Classical Heisenberg spins on the stacked kagome lattice, with J₁, J₁′, J₂ and J₃

The infinite stacked kagome lattice consists of the integer points (x, y, z) with x and y not both even, with metric R² = x² + xy + y² + z². Each site has a classical unit vector S in three dimensions, and H = Σ J Sᵢ·Sⱼ, counting each pair once, with couplings labelled by symmetry class.

class | R² | example | pairs per site
1 | 1 | (1,0,0) to (0,1,0), Δz = 0 | 2
1′ | 1 | (1,0,0) to (1,0,1), Δz = ±1 | 1
2 | 2 | (0,1,0) to (1,0,1) | 4
3 | 3 | (−1,0,0) to (0,1,0) | 2

Bound the ground-state energy per site, E₀, for (J₁, J₁′, J₂, J₃) = (4, −3, 1, −1), (5, 5, 2, −2), (3, −1, −1, 3) and (8, −9, −3, 7).

The Luttinger–Tisza method relaxes |S| = 1 on every site to ⟨|S|²⟩ = 1 on average. The energy is then a quadratic form in Fourier modes, so E₀ ≥ min λ(k), where λ is the lowest eigenvalue of Λ = ½ Σ J e^(ik·r), summed over the separations r from one sublattice to another. Here k·r = ux + vy + wz, and the sublattices are those of (0,1,0), (1,0,0) and (1,1,0). The nonzero upper entries are
Λ₁₁ = Λ₂₂ = Λ₃₃ = J₁′ cos w
Λ₁₂ = J₁ cos(u−v) + J₂(cos(u−v+w) + cos(u−v−w)) + J₃ cos(u+v)
Λ₁₃ = J₁ cos u + 2J₂ cos u cos w + J₃ cos(u−2v)
Λ₂₃ = J₁ cos v + 2J₂ cos v cos w + J₃ cos(2u−v)

Symmetric points of the zone, with some exact eigenvalues, are:
k₁ = (0°, 0°, 0°): J₁′ − J₁ − 2J₂ − J₃ (×2), 2J₁ + J₁′ + 4J₂ + 2J₃
k₂ = (90°, 0°, 0°): J₁′ + J₃ − J₁ − 2J₂, J₁′, J₁ + J₁′ + 2J₂ − J₃
k₃ = (60°, −60°, 0°): J₁′ + 2J₃ − J₁ − 2J₂, (J₁ + 2J₁′ + 2J₂ − 2J₃)/2 (×2)
k₄ = (0°, 0°, 180°): 2J₁ − J₁′ − 4J₂ + 2J₃, 2J₂ − J₁ − J₁′ − J₃ (×2)
k₅ = (90°, 0°, 180°): J₁ − J₁′ − 2J₂ − J₃, −J₁′, 2J₂ + J₃ − J₁ − J₁′
k₆ = (120°, 60°, 180°): (J₁ − 2J₁′ − 2J₂ − 2J₃)/2 (×2), 2J₂ + 2J₃ − J₁ − J₁′

For (4, −3, 1, −1), in terms of each class's mean C = ⟨Sᵢ·Sⱼ⟩, the energy per site is E = 8C₁ − 3C₁′ + 4C₂ − 2C₃ ≥ −17. A squared sum of the spins a, b, c, … of a cluster is never negative, and averaging it over the cluster's symmetry images constrains these means. Brackets give the classes of its pairs.
On the equilateral triangle a (1,0,0), b (0,1,0), c (1,1,0) [all pairs in class 1], ⟨|a + b + c|²⟩ = 3 + 6C₁, so L₁ = 1 + 2C₁ ≥ 0.
On the triangle a (1,0,0), b (0,1,0), c (1,1,1) [ab in class 1; ac, bc in 2], L₂ = ⟨|a + b + c|²⟩ = 3 + 2C₁ + 4C₂ ≥ 0. So E + 11 = 3L₁ + L₂ + 3(1 − C₁′) + 2(1 − C₃) ≥ 0.
In floating point, λ = −8, −10, −11, 2, 0, −1 at the symmetric points. The least found is −11, at k₃.
Coplanar spins at azimuth k·r + φ on the site at r (one φ for each sublattice), with k = (60°, −60°, 0°), φ = (0°, 0°, 180°), all at polar angle 90° (as whenever none is given), have C = (−1/2, 1, −1/2, 1) and E = −11. So E₀ = −11. Relative to the size of the upper bound, the gaps were 55% (bonds) and 0 (squares). The lower bound used only ⟨|S|²⟩ = 1, so it holds for every mode. The uniform mode has eigenvalue 7, so at magnetization M, E ≥ −11 + 18M², and a field h ≥ 36, which adds −hM, saturates the spins.

For (5, 5, 2, −2), E = 10C₁ + 5C₁′ + 8C₂ − 4C₃ ≥ −27.
On a (1,0,0), b (0,1,0), c (1,1,0), d (1,0,1), e (0,1,1), f (1,1,1) [ab, ac, bc, de, df, ef in 1; ad, be, cf in 1′; ae, af, bd, bf, cd, ce in 2], ⟨|a + b + c + d + e + f|²⟩ = 6 + 12C₁ + 6C₁′ + 12C₂, so L₃ = 1 + 2C₁ + C₁′ + 2C₂ ≥ 0. So E + 10 = L₁ + 4L₃ + (1 + C₁′) + 4(1 − C₃) ≥ 0.
Here λ = −2, −6, −8, −7, −8, −10 at the symmetric points. The least found is −10, at k₆.
Coplanar spins with k = (−60°, 60°, 180°), φ = (0°, 0°, 180°) have C = (−1/2, −1, 1/2, 1) and E = −10. So E₀ = −10. The gaps were 170% (bonds) and 0 (squares).

For (3, −1, −1, 3), E = 6C₁ − C₁′ − 4C₂ + 6C₃ ≥ −17.
On (1,−1,0), (−1,0,0), (0,1,0) [all pairs in class 3], ⟨|a + b + c|²⟩ = 3 + 6C₃, so L₄ = 1 + 2C₃ ≥ 0.
On the tetrahedron a (1,−1,0), b (1,0,0), c (0,1,0), d (1,0,1) [ab, bc in 1; bd in 1′; ad, cd in 2; ac in 3], ⟨|2a + b + 2c − d|²⟩ = 10 + 8C₁ − 2C₁′ − 8C₂ + 8C₃, so L₅ = 5 + 4C₁ − C₁′ − 4C₂ + 4C₃ ≥ 0. So E + 7 = L₁ + L₄ + L₅ ≥ 0.
Here λ = −5, −3, −7/2, −7, −1, 1/2 at the symmetric points. The least found is −7, at k₄.
Coplanar spins with k = (0°, 0°, 180°), φ = (0°, 120°, −120°) have C = (−1/2, −1, 1/2, −1/2) and E = −7. So E₀ = −7. The gaps were 143% (bonds) and 0 (squares).

For (8, −9, −3, 7), E = 16C₁ − 9C₁′ − 12C₂ + 14C₃ ≥ −51.
On the sites of L₃, ⟨|d + e + f − a − b − c|²⟩ = 6 + 12C₁ − 6C₁′ − 12C₂, so L₆ = 1 + 2C₁ − C₁′ − 2C₂ ≥ 0. So E + 18 = 2L₁ + 7L₄ + 6L₆ + 3(1 − C₁′) ≥ 0.
Here λ = −18, −14, −15, −12, 2, 9 at the symmetric points. The least found is −18, at k₁.
Coplanar spins with k = (0°, 0°, 0°), φ = (0°, −120°, 120°) have C = (−1/2, 1, −1/2, −1/2) and E = −18. So E₀ = −18. The gaps were 183% (bonds) and 0 (squares).